Contact forces on a line: energy bounds for AABBC with masses 1 : 2 : 4

Particles on a continuous line, at zero total momentum, have H = Σpᵢ²/2mᵢ − Σgᵢⱼ δ(xᵢ − xⱼ), with ħ = 1, masses m_A = 1, m_B = 2 and m_C = 4, and couplings g_AA = 0, g_AB = 4, g_AC = 4, g_BB = −1 and g_BC = 2. Like particles are bosons. Bound the bottom E of the spectrum of AABBC, and test its stability.

Bounds given as decimals are rounded outwards (lower ones down, upper ones up), and decimal values of ε down. Percentages come from the printed numbers.

Pairs. If the kinetic energy is shared out as Σaᵢⱼpᵢⱼ², with pᵢⱼ conjugate to xᵢ − xⱼ, each attractive pair contributes at least −g²/4a. With μ the reduced mass, the naive a = 1/(8μ) drops the pairs' overall motion, and Hall and Post's a = (mᵢ + mⱼ)/(2μΣm) does not. Their optimized version also mixes spectators' momenta into each pᵢⱼ (particles are numbered alphabetically). Percentages are gaps to the best upper bound, relative to its size.
The attractive pairs AB, AC and BC get a = (3/16, 5/32, 3/32) and E ≥ 4 × (−64/3) + 2 × (−128/5) + 2 × (−32/3) = −2368/15 (152%), or a = (9/40, 5/16, 9/40) and E ≥ 4 × (−160/9) + 2 × (−64/5) + 2 × (−40/9) = −528/5 (68%). With p₁₃ = (p₁ − p₃)/2 − (9/70)p₂ − (1/70)p₄ − (2/35)p₅, p₁₅ = (p₁ − p₅)/2 − (2/7)p₂ − (11/56)(p₃ + p₄) and p₃₅ = (p₃ − p₅)/2 − (7/48)(p₁ + p₂) − (5/24)p₄, the shares can be a = (0.36474, 0.33926, 0.15477), rounded down, and E ≥ −80.37 (28%).

Orderings. Cut space into the orderings of the particles, and split each contact's g into shares y and y′ for the two orderings that meet there. In one ordering, give the particles numbers u that step up by y from left to right. Completing the squares |∂ᵢΨ + 2mᵢuᵢΨ|², with Σmu shifted to 0, absorbs those shares and leaves the energy ε = −2[Σmu² − (Σmu)²/Σm], so E ≥ min ε. One choice is y = g/2. Another is Barta's, 2mᵢuᵢ = −∂ᵢ ln ψ for ψ = exp(−Σκᵢⱼ|xᵢ − xⱼ|) with κ = μg, and then ε is ψ's local energy. Mirror images are counted together.
Here κ = 0 (AA), 8/3 (AB), 16/5 (AC), −1 (BB) and 8/3 (BC).
ordering | ε for y = g/2 | 2mu from ψ | its ε
AABBC | −86/5 | −128/15, −128/15, 11/3, 5/3, 176/15 | −94.09
AABCB | −184/5 | −128/15, −128/15, 11/3, 32/5, 7 | −93.55
AACBB | −104/5 | −128/15, −128/15, 16/15, 9, 7 | −5273/50
ABABC | −616/5 | −128/15, −5/3, −16/5, 5/3, 176/15 | −60.13
ABACB | −544/5 | −128/15, −5/3, −16/5, 32/5, 7 | −59.60
ABBAC | −321/4 | −128/15, −5/3, −11/3, 32/15, 176/15 | −59.95
ABBCA | −461/20 | −128/15, −5/3, −11/3, 16/3, 128/15 | −80.43
ABCAB | −89 | −128/15, −5/3, 0, 16/5, 7 | −54.48
ABCBA | −44 | −128/15, −5/3, 0, 5/3, 128/15 | −74.21
ACABB | −84 | −128/15, −16/3, −32/15, 9, 7 | −3737/50
ACBAB | −481/5 | −128/15, −16/3, 11/3, 16/5, 7 | −60.70
BAABC | −376/5 | −7, −16/5, −16/5, 5/3, 176/15 | −40.40
BAACB | −64 | −7, −16/5, −16/5, 32/5, 7 | −1993/50
BABAC | −976/5 | −7, −16/5, −11/3, 32/15, 176/15 | −40.22
BACAB | −144 | −7, −16/5, 0, 16/5, 7 | −1737/50
BBAAC | −284/5 | −7, −9, 32/15, 32/15, 176/15 | −2713/50
Halving is limited by BABAC, where u = (0, 2, 4, 6, 8) and E ≥ −2[328 − 48²/10] = −976/5 (211%). Barta's choice is limited by AACBB, and gives E ≥ −5273/50 (68%).

Best shares. Maximizing min ε, with y + y′ ≥ g at each contact, is a convex problem, whose solution is rounded here. The last column compares its multipliers with the orderings' probabilities in the best one-term trial state, each rounded so that they add up to 1.
ordering | y | ε | probability
AABBC | 0, 4.17, −0.5, 1.11 | −64.02 | 0.048 / 0.039
AABCB | 0, 3.93, 0.27, 0.89 | −63.77 | 0.077 / 0.061
AACBB | 0, 3.39, 1.73, −0.5 | −63.85 | 0.075 / 0.054
ABABC | 2.91, −0.17, 1.99, 0.92 | −63.77 | 0.052 / 0.053
ABACB | 2.74, 0.07, 2.1, 1.08 | −63.65 | 0.083 / 0.084
ABBAC | 3.28, −0.5, 2.01, 0.89 | −63.83 | 0.052 / 0.053
ABBCA | 3.52, −0.5, 1.45, 3.11 | −63.74 | 0.096 / 0.089
ABCAB | 3, 0.8, 1.9, 0.63 | −63.78 | 0.098 / 0.106
ABCBA | 3.37, 0.55, 0.55, 3.37 | −63.89 | 0.059 / 0.057
ACABB | 2.7, 0.61, 2.5, −0.5 | −63.78 | 0.067 / 0.057
ACBAB | 2.97, 1.2, 1.5, 0.48 | −64.02 | 0.080 / 0.084
BAABC | 1.09, 0, 2.46, 0.79 | −63.91 | 0.040 / 0.050
BAACB | 1.26, 0, 2.41, 1.21 | −64.00 | 0.061 / 0.079
BABAC | 0.72, 1.11, 1.54, 1.03 | −63.51 | 0.041 / 0.050
BACAB | 1, 1.59, 1.59, 1 | −63.78 | 0.037 / 0.050
BBAAC | −0.5, 2.89, 0, 1.3 | −64.04 | 0.034 / 0.034
So E ≥ −64.04, and with six decimals in y, E ≥ −63.83 (1.8%, 0.1 s).

Upper bounds. The state exp(−Σ c × gap between neighbours) is continuous if each rate c depends only on the two groups that the gap separates, and an ordering then has weight Π1/c, as does its mirror image.
Barta's ψ has c = 128/15 (A|ABBC), 7 (B|AABC), 176/15 (C|AABB), 256/15 (AA|BBC), 51/5 (AB|ABC), 208/15 (AC|ABB), 16 (BB|AAC) and 67/5 (BC|AAB), and the weighted mean of its unrounded ε gives E ≤ −60.46. Rates (7.8, 8.3, 13, 15, 11, 14, 16, 14) give −62.13, and a sum of six such terms gives −62.72 (11 s).

Result. The same method bounds the fragments, whose energies are the break-up thresholds. For the whole cluster, −63.83 ≤ E ≤ −62.72. The thresholds obey E(AABC) ≥ −37.88, E(ABBC) ≥ −32.00, E(AABB) ≥ −24.96 and E(ABC) + E(AB) ≥ −24.89, and the rest are no lower than the last, so AABBC is stable by at least 24.